CH₂⁷⁺ as an isosceles triangle with an apex of 75°: a lower bound from the local energy of a combination of Slater functions

An electron moves around these fixed nuclei, with positions (x, y, z) in bohr:
  1: charge 6 at (−0.005, 0, 0)
  2: charge 1 at (0.55, 0.426, 0)
  3: charge 1 at (0.55, −0.426, 0)
E is the ground-state energy. In atomic units, without the constant repulsion between the nuclei, H = −∇²/2 + V, where V is the sum over the nuclei of −(charge)/(distance from the nucleus). Write Δ for ∇².
A variational calculation with many Gaussians gives E ≈ −20.875 (computed). The task is to prove a lower bound without a basis set.

Terms that are alike share a coefficient, and are written as sums:
  Σ is over all the nuclei
  Σ_A is over nucleus 1
  Σ_B is over nuclei 2 and 3
  Σ_K is over the pairs (1, 2) and (1, 3), 0.70 apart
  Σ_L is over the pair (2, 3), 0.85 apart
Inside a sum, a is the electron's distance from the first nucleus and b from the second. So |∇a| = 1 and Δa = 2/a, and c = ∇a·∇b is the cosine of the angle between the directions to the two nuclei. Also r² = x² + y² + z².

For a positive function P, which may have cusps but no kink across a surface, the local energy of φ = P is
  W = Hφ/φ = V − ΔP/(2P).
For any state ψ, integration by parts gives ⟨ψ|H − W|ψ⟩ = ∫|∇ψ − ψ∇φ/φ|²/2 ≥ 0, so E ≥ inf W (Barta's inequality). If P is a linear combination of fixed functions, W ≥ a given bound is one linear constraint on the coefficients for each point, so the best bound comes from linear programs, and needs no integrals. Only a few constraints are active. Adding a multiple of f to P changes W at the rate ((V − W)f − Δf/2)/P. The sum of these rates, weighted by the active constraints' Lagrange multipliers, is the rate at which the best bound starts to change, so it gives the coefficient's sign. The exception is an f that outgrows P far away, as a negative coefficient would then make P negative. Limits are for ε → 0⁺. Where W diverges, the constraint is that its leading coefficient is not negative, and the rates are those of that coefficient. The rates use the printed coefficients. Multipliers and optimized values are only computed. The multipliers add up to 1, apart from those where W diverges, and negligible ones are left out. “Proved” means that P > 0 and W ≥ the bound were verified for all configurations by interval arithmetic on boxes, with 1/r as a coordinate far away, and with each pole bounded through its coefficient. Proved bounds are rounded down, and the gaps and their percentages come from the bounds and E as printed.

Far away, W tends to −k²/2 if P falls off as exp(−kr), so the bound can only approach E if k ≤ √(−2E) ≈ 6.46. Start with equal orbitals on all the nuclei, P = Σ(exp(−5.5a)). At a nucleus, W has a pole with coefficient 5.5/P minus the charge. For one nucleus of each kind:
  nucleus 1: P ≈ 1.043, coefficient −0.727
  nucleus 2: P ≈ 1.031, coefficient 4.335
A negative pole leaves W unbounded below, so this gives no bound.

Each new term comes from a scan of simple ones, with exponents and constants sized from the variational calculation. Every candidate in turn is added, with all the coefficients roughly optimized, and is set aside if that fails or makes them very large. One of the rest is picked by how close its bound comes to the computed E, with a penalty for a long formula. The other candidates shown are sampled afterwards, favouring those that gain, but leaving out any that beat it or nearly tie. Pairs of the candidates shown are tried too, though some may be skipped. A pair is kept only if it looks clearly better than those tried that include the term picked and have no tiny coefficient. The search also tries dropping a term that it added earlier. These tries are reported only when they are adopted.

Round 1. About 90 candidates are tried for a term βf, including these:
  f = Σ_A(exp(−5.5a)/(0.2 + a)), Δf = Σ_A((−11/(a(0.2 + a)) + 30.25/(0.2 + a) − 2/(a(0.2 + a)²) + 11/(0.2 + a)² + 2/(0.2 + a)³) exp(−5.5a)).
  f = Σ_K(exp(−7.5a − 7.5b)), Δf = Σ_K((−15/a − 15/b + 112.5(1 + c)) exp(−7.5a − 7.5b)).
  f = Σ_K(exp(−5.5b)/(0.2 + a)), Δf = Σ_K((−11/(b(0.2 + a)) + 30.25/(0.2 + a) − 2/(a(0.2 + a)²) + 11c/(0.2 + a)² + 2/(0.2 + a)³) exp(−5.5b)).
  f = Σ_A(exp(−10a)), Δf = Σ_A((100 − 20/a) exp(−10a)).
  f = Σ_B(exp(−10a)), Δf = Σ_B((100 − 20/a) exp(−10a)).
  f = Σ_A(exp(−5.5a)/(0.5 + a)), Δf = Σ_A((−11/(a(0.5 + a)) + 30.25/(0.5 + a) − 2/(a(0.5 + a)²) + 11/(0.5 + a)² + 2/(0.5 + a)³) exp(−5.5a)).
With all the coefficients optimized again:
  f | best β | bound
  Σ_A(exp(−5.5a)/(0.2 + a)) | 0.13 | −26.2
  Σ_K(exp(−7.5a − 7.5b)) | 60 | −42.7
  Σ_K(exp(−5.5b)/(0.2 + a)) | no bound
  Σ_A(exp(−10a)) | 0.30 | −26.1
  Σ_B(exp(−10a)) | no bound
  Σ_A(exp(−5.5a)/(0.5 + a)) | 1.1 | −24.6
Keep Σ_A(exp(−5.5a)/(0.5 + a)), so that P = Σ(exp(−5.5a)) + β Σ_A(exp(−5.5a)/(0.5 + a)).
With β = 1, E ≥ −24.7 is proved, which leaves a gap of 3.8 to the computed E.
At the optimum, the active constraint is:
  (1) (0.23, 0, 0), 0.24 from nucleus 1: multiplier 1

Round 2. About 80 candidates are tried for a term γf, including these:
  f = y² exp(−5.5√(0.1 + r²))/(0.1 + r²), Δf = (2/(0.1 + r²) − 38.5y²/((0.1 + r²)√(0.1 + r²)) − 14y²/(0.1 + r²)² + 30.25r²y²/(0.1 + r²)² + 27.5r²y²/((0.1 + r²)²√(0.1 + r²)) + 8r²y²/(0.1 + r²)³) exp(−5.5√(0.1 + r²)).
  f = Σ_B(exp(−5.5a)), Δf = Σ_B((30.25 − 11/a) exp(−5.5a)).
  f = Σ_K(ab exp(−2.75a − 2.75b)), Δf = Σ_K((2a/b + 2b/a − 5.5a(2 + c) − 5.5b(2 + c) + 2c + 15.125ab(1 + c)) exp(−2.75a − 2.75b)). It outgrows P far away, so γ ≥ 0.
  f = Σ_L((a − b)² exp(−2.75a − 2.75b)), Δf = Σ_L((4(a − b)/a − 5.5(a − b)²/a − 4(a − b)/b − 5.5(a − b)²/b + 4(1 − c) + 15.125(1 + c)(a − b)²) exp(−2.75a − 2.75b)).
  f = x exp(−5.5√(0.1 + r²))/(0.1 + r²), Δf = (−27.5x/((0.1 + r²)√(0.1 + r²)) − 10x/(0.1 + r²)² + 30.25r²x/(0.1 + r²)² + 27.5r²x/((0.1 + r²)²√(0.1 + r²)) + 8r²x/(0.1 + r²)³) exp(−5.5√(0.1 + r²)).
With all the coefficients optimized again:
  f | rate at (1) | best γ | bound
  y² exp(−5.5√(0.1 + r²))/(0.1 + r²) | −1.0 | −0.24 | −24.4
  Σ_B(exp(−5.5a)) | −1.3 | −0.98 | −22.1
  Σ_K(ab exp(−2.75a − 2.75b)) | −0.037 | no gain (meaning under about 1% of what is left to gain)
  Σ_L((a − b)² exp(−2.75a − 2.75b)) | −0.18 | −11 | −23.3
  x exp(−5.5√(0.1 + r²))/(0.1 + r²) | 8.5 | 0.14 | −23.3
Keep Σ_B(exp(−5.5a)), so that P = Σ(exp(−5.5a)) + β Σ_A(exp(−5.5a)/(0.5 + a)) + γ Σ_B(exp(−5.5a)).
With γ = −0.98 and β = 0.24, E ≥ −22.11 is proved, which leaves a gap of 1.2.
At the optimum, the active constraints are:
  (1) (0.13, 0, 0), 0.14 from nucleus 1: multiplier 0.88
  (2) (0.38, 0.25, 0), 0.24 from nucleus 2: multiplier 0.12

Round 3. About 80 candidates are tried for a term δf, including these:
  f = Σ_K((a − b) exp(−5.5a)), Δf = Σ_K((2/a − 2/b − 22 + 11b/a + 30.25a − 30.25b + 11c) exp(−5.5a)).
  f = Σ_K(exp(−5.5a − 2.75b)), Δf = Σ_K((−11/a − 5.5/b + 7.5625(5 + 4c)) exp(−5.5a − 2.75b)).
  f = Σ_B(exp(−10a)).
  f = Σ_K(b exp(−5.5a)), Δf = Σ_K((2/b − 11b/a + 30.25b − 11c) exp(−5.5a)). It outgrows P far away, so δ ≥ 0.
  f = Σ_K(b² exp(−5.5a)), Δf = Σ_K((6 − 11b²/a + 30.25b² − 22bc) exp(−5.5a)). It outgrows P far away, so δ ≥ 0.
  f = x² exp(−10√(0.05 + r²)), Δf = (2 + 100r²x²/(0.05 + r²) + 10r²x²/((0.05 + r²)√(0.05 + r²)) − 70x²/√(0.05 + r²)) exp(−10√(0.05 + r²)).
With all the coefficients optimized again:
  f | rates at (1), (2) | weighted sum | best δ | bound
  Σ_K((a − b) exp(−5.5a)) | 5.3, 12 | 6.1 | 0.079 | −21.69
  Σ_K(exp(−5.5a − 2.75b)) | 3.2, 8.2 | 3.8 | 0.20 | −21.58
  Σ_B(exp(−10a)) | −0.45, −4.9 | −0.98 | no gain
  Σ_K(b exp(−5.5a)) | −8.1, −6.6 | −7.9 | no gain
  Σ_K(b² exp(−5.5a)) | −11, −4.5 | −10 | no gain
  x² exp(−10√(0.05 + r²)) | 0.064, 0.15 | 0.074 | 1.9 | −21.99
Keep Σ_K(exp(−5.5a − 2.75b)), so that P = Σ(exp(−5.5a)) + β Σ_A(exp(−5.5a)/(0.5 + a)) + γ Σ_B(exp(−5.5a)) + δ Σ_K(exp(−5.5a − 2.75b)).
With δ = 0.2, γ = −0.99 and β = 0.33, E ≥ −21.59 is proved, which leaves a gap of 0.72.

Round 4. So far k = 5.5. Try other values in P = Σ(exp(−ka)) + β Σ_A(exp(−ka)/(0.5 + a)) + γ Σ_B(exp(−ka)) + δ Σ_K(exp(−ka − 0.5kb)), optimizing the coefficients for each:
  k = 4.6: set aside (meaning that the optimization failed, or made a coefficient far larger)
  k = 5.1: set aside
  k = 5.5: −21.58
  k = 5.6: −21.49
  k = 6: −21.91
  k = 6.4: −23.26
Keep k = 5.6, so that P = Σ(exp(−5.6a)) + β Σ_A(exp(−5.6a)/(0.5 + a)) + γ Σ_B(exp(−5.6a)) + δ Σ_K(exp(−5.6a − 2.8b)).
With δ = 0.2, γ = −0.99 and β = 0.23, E ≥ −21.5 is proved, which leaves a gap of 0.63.
At the optimum, the active constraints are:
  (1) (0, 0, 0.13), 0.13 from nucleus 1: multiplier 0.78
  (2) (0.52, 0, 0), 0.43 from nuclei 2 and 3: multiplier 0.22

Round 5. About 80 candidates are tried for a term ηf, including these:
  f = Σ_L(exp(−5a − 5b)), Δf = Σ_L((−10/a − 10/b + 50 + 50c) exp(−5a − 5b)).
  f = Σ_A(exp(−15a)), Δf = Σ_A((225 − 30/a) exp(−15a)).
  f = Σ_K((a − b)² exp(−2.8a − 2.8b)), Δf = Σ_K((4(a − b)/a − 5.6(a − b)²/a − 4(a − b)/b − 5.6(a − b)²/b + 4(1 − c) + 15.68(1 + c)(a − b)²) exp(−2.8a − 2.8b)).
  f = Σ_L(exp(−7.5a − 7.5b)), Δf = Σ_L((−15/a − 15/b + 112.5(1 + c)) exp(−7.5a − 7.5b)).
  f = Σ_A(a exp(−15a)), Δf = Σ_A((2/a − 60 + 225a) exp(−15a)).
  f = Σ_K((b² − a²) exp(−10b)), Δf = Σ_K((20a²/b − 60b − 100a² + 40ac + 100b²) exp(−10b)).
With all the coefficients optimized again:
  f | rates at (1), (2) | weighted sum | best η | bound
  Σ_L(exp(−5a − 5b)) | −0.056, 5.5 | 1.2 | 0.033 | −21.47
  Σ_A(exp(−15a)) | −5.1, −0.41 | −4.1 | −0.070 | −21.32
  Σ_K((a − b)² exp(−2.8a − 2.8b)) | 0.52, −3.7 | −0.41 | no gain
  Σ_L(exp(−7.5a − 7.5b)) | −0.0028, 0.90 | 0.20 | 0.23 | −21.47
  Σ_A(a exp(−15a)) | 0.85, −0.15 | 0.63 | 0.24 | −21.35
  Σ_K((b² − a²) exp(−10b)) | −0.042, 4.3 | 0.91 | no gain
Keep Σ_A(exp(−15a)), so that P = Σ(exp(−5.6a)) + β Σ_A(exp(−5.6a)/(0.5 + a)) + γ Σ_B(exp(−5.6a)) + δ Σ_K(exp(−5.6a − 2.8b)) + η Σ_A(exp(−15a)).
With η = −0.07, δ = 0.34, γ = −0.95 and β = 0.34, E ≥ −21.34 is proved, which leaves a gap of 0.47.
At the optimum, the active constraints are:
  (1) (0.45, 0, 0.14), 0.46 from nuclei 2 and 3: multiplier 0.55
  (2) (−0.124, 0, 0), 0.12 from nucleus 1: multiplier 0.45
  (3) (ε − 0.005, 0, 0), on nucleus 1: the coefficient of 1/ε in W, multiplier 0.39

Round 6. About 80 candidates are tried for a term ζf, including these:
  f = Σ_L(ab exp(−5a − 5b)), Δf = Σ_L((2a/b + 2b/a − 10a(2 + c) − 10b(2 + c) + 2c + 50ab(1 + c)) exp(−5a − 5b)).
  f = Σ_B(exp(−5.6a)/(0.5 + a)), Δf = Σ_B((−11.2/(a(0.5 + a)) + 31.36/(0.5 + a) − 2/(a(0.5 + a)²) + 11.2/(0.5 + a)² + 2/(0.5 + a)³) exp(−5.6a)).
  f = y² exp(−10√(0.1 + r²)), Δf = (2 + 100r²y²/(0.1 + r²) + 10r²y²/((0.1 + r²)√(0.1 + r²)) − 70y²/√(0.1 + r²)) exp(−10√(0.1 + r²)).
  f = x² exp(−10√(0.1 + r²)), Δf = (2 + 100r²x²/(0.1 + r²) + 10r²x²/((0.1 + r²)√(0.1 + r²)) − 70x²/√(0.1 + r²)) exp(−10√(0.1 + r²)).
With all the coefficients optimized again:
  f | rates at (1), (2), (3) | weighted sum | best ζ | bound
  Σ_L(ab exp(−5a − 5b)) | 0.36, −0.011, −0.0016 | 0.19 | 0.70 | −21.21
  Σ_B(exp(−5.6a)/(0.5 + a)) | −5.2, −0.95, −0.12 | −3.3 | −0.018 | −21.27
  y² exp(−10√(0.1 + r²)) | −0.030, −0.041, 0 | −0.035 | −1.5 | −21.28
  x² exp(−10√(0.1 + r²)) | 0.12, −0.0014, −0.0000037 | 0.065 | 1.0 | −21.29
Keep Σ_L(ab exp(−5a − 5b)), so that P = Σ(exp(−5.6a)) + β Σ_A(exp(−5.6a)/(0.5 + a)) + γ Σ_B(exp(−5.6a)) + δ Σ_K(exp(−5.6a − 2.8b)) + η Σ_A(exp(−15a)) + ζ Σ_L(ab exp(−5a − 5b)).
With ζ = 0.7, η = −0.06, δ = 0.25, γ = −0.993 and β = 0.305, E ≥ −21.22 is proved, which leaves a gap of 0.35.

So far, P = Σ(exp(−5.6a)) + 0.305 Σ_A(exp(−5.6a)/(0.5 + a)) − 0.993 Σ_B(exp(−5.6a)) + 0.25 Σ_K(exp(−5.6a − 2.8b)) − 0.06 Σ_A(exp(−15a)) + 0.7 Σ_L(ab exp(−5a − 5b))
gives E ≥ −21.22. The gap is 1.7% of the binding energy, −E.

The search went further. Those steps are left out, as each gained little or was not proved, but they did lead to a better bound. The best one proved is E ≥ −21.18, which leaves a gap of 0.31, and comes from
  P = Σ(exp(−5.6a)) + 0.313 Σ_A(exp(−5.6a)/(0.5 + a)) − 0.99 Σ_B(exp(−5.6a)) + 0.264 Σ_K(exp(−5.6a − 2.8b)) − 0.063 Σ_A(exp(−15a)) + 0.7 Σ_L(ab exp(−5a − 5b)) − 0.9y² exp(−10√(0.1 + r²)).